Delsarte–Yudin bounds for 41 pure states on ℂP² with the Coulomb repulsion 1/r

N = 41 pure states of a system with 3 levels act as classical particles. Unit vectors x and y have the distance r = √(1 − |⟨x,y⟩|²). The energy E sums 1/r over all 820 pairs, and E₀ is its minimum.

Bounds are rounded outwards (lower ones down, upper ones up). Gaps come from the printed bounds.

With t = |⟨x,y⟩|², a pair has f(t) = 1/(1 − t)^(1/2). The zonal polynomials of ℂP² are P₁ = (3t − 1)/2, P₂ = (10t² − 8t + 1)/3, P₃ = (35t³ − 45t² + 15t − 1)/4, P₄ = (126t⁴ − 224t³ + 126t² − 24t + 1)/5, P₅ = (462t⁵ − 1050t⁴ + 840t³ − 280t² + 35t − 1)/6, … By the addition theorem, each structure factor S_k = 1 + (2/41) Σ_pairs P_k(t) is a sum of squares. For h = Σ c_k P_k,
E = 840.5 c₀ − 20.5 h(1) + Σ_pairs (f − h) + 20.5 Σ_(k≥1) c_k S_k,
so E₀ ≥ 840.5 c₀ − 20.5 h(1) if h ≤ f and c₁, c₂, … ≥ 0.

Where should h touch f? The uniform moments are ⟨t^j⟩ = 1/3, 1/6, 1/10, 1/15, 1/21, … If S₁ to S_m vanished, a particle's 40 partners would have Σ t^j = 41⟨t^j⟩ − 1 = 38/3, 35/6, 31/10, 26/15, 20/21, … up to j = m. Rule m, the Gauss or Radau quadrature for these sums, puts w partners at each root t of a polynomial. As f's derivatives are nonnegative, its Hermite interpolant there is an h ≤ f. Each has c_k ≥ 0, and proves E₀ ≥ 20.5 Σ w f. The last column is the rule's own 1 + Σ w P_(m+1)(t), which no real configuration can make negative. All entries are calculated from the unrounded t and w.
m | polynomial | t (w) | f(t) | lower bound | S_(m+1)
1 | 60t − 19 | 0.317 (40) | 1.210 | 991.9 | −6.1
2 | t(76t − 35) | 0 (12.5), 0.461 (27.5) | 1.000, 1.361 | 1023.8 | −3.6
3 | 320t² − 220t + 23 | 0.129 (22.52), 0.559 (17.48) | 1.071, 1.506 | 1034.11 | −0.54
4 | t(115t² − 85t + 11) | 0 (3.11), 0.167 (20.84), 0.572 (16.05) | 1.000, 1.096, 1.528 | 1034.816 | 2.5
At m = 5, 175t³ + 135t² − 165t + 19 has a root outside (0, 1). Rule 4 has S₆ = 2.1, S₇ = −1.1, S₈ = 1.7, S₉ = 1.0, S₁₀ = 1.3.

For an explicit h of degree 4, round the nodes to 0, 0.15, 0.15, 0.55, 0.55 (doubled where h is tangent). Calculated unrounded and shown to 6 decimals, f's divided differences are
order 0: 1, 1.084652, 1.084652, 1.490712, 1.490712
order 1: 0.564349, 0.638031, 1.015149, 1.656347
order 2: 0.491214, 0.942796, 1.602994
order 3: 0.821058, 1.650493
order 4: 1.508065
h = 1 + 0.564349t + 0.491214t(t − 0.15) + 0.821058t(t − 0.15)² + 1.508065t(t − 0.15)²(t − 0.55)
= 1 + 0.490478t + 0.527659t² − 0.460797t³ + 1.508065t⁴
= 1.305894 + 0.883685 P₁ + 0.562244 P₂ + 0.253738 P₃ + 0.059844 P₄.
Here f − h = t(t − 0.15)²(t − 0.55)² f⁽⁵⁾(ξ)/120 ≥ 0, h(1) = 3.065405 and E₀ ≥ 1034.76.

Rule 4 violates S₇ ≥ 0. Linear programs go further, with h ≤ f proved in interval arithmetic.
degree | k > 4 held at S_k ≈ 0 | nearest shells t (w) with w ≥ 0.01, uncertified | lower bound | next S_k ≤ −0.002 (k ≤ 18) | seconds
7 | 7 | 0.06 (8.55), 0.2 (15.8), 0.575 (15.65) | 1034.890 | – | 0.06

The best of 1000 numerical descents has, numerically, 41 inequivalent sites, with t from 0.007 to 0.662. Its verified energy gives 1034.890 ≤ E₀ ≤ 1035.395. Random positions average 1093.33, so the correlation energy (the amount that the upper bound saves) is 57.94. Relative to the correlation energy, the gap is 75% at degree 1, 20% at 2, 2.2% at 3, 1.0% at 4 and 0.87% at 7.

Of the remaining gap of 0.505, Σ (f − h) supplies 47.4% (all shares are uncertified, and from unrounded values). Here the trial's pairs are assigned to the relaxed optimum's nearest shell in t:
r | partners, relaxed | partners, trial | share of gap
0.652 | 15.7 | 16.24 | 41.1%
0.894 | 15.8 | 12.98 | 5.1%
0.970 | 8.55 | 10.78 | 1.2%
The S_k supply 52.6%. Forbidding P_k at degree 7 adds the last column to the relative gap. A 0 means zero within the solvers' tolerance.
k | c_k | relaxed S_k | trial S_k | share of gap | loss
1 | 0.894 | 0 | 1.9×10⁻⁵ | 0.1% | 308%
2 | 0.583 | 0 | 0.0010 | 2.4% | 63%
3 | 0.276 | 0 | 0.0093 | 10.4% | 18%
4 | 0.0712 | 0 | 0.11 | 32.2% | 0.99%
5 | 0 | 2.6 | 2.7 | 0% | 0
6 | 0 | 1.5 | 0.97 | 0% | 0
7 | 0.00469 | 0 | 0.39 | 7.5% | 0.13%

No slack term can exceed the gap, so a ground state has every r ≥ 0.33 (by interval bounds on the last f − h; the trial's least is 0.581) and S₁ ≤ 0.505/(20.5c₁) ≤ 0.028.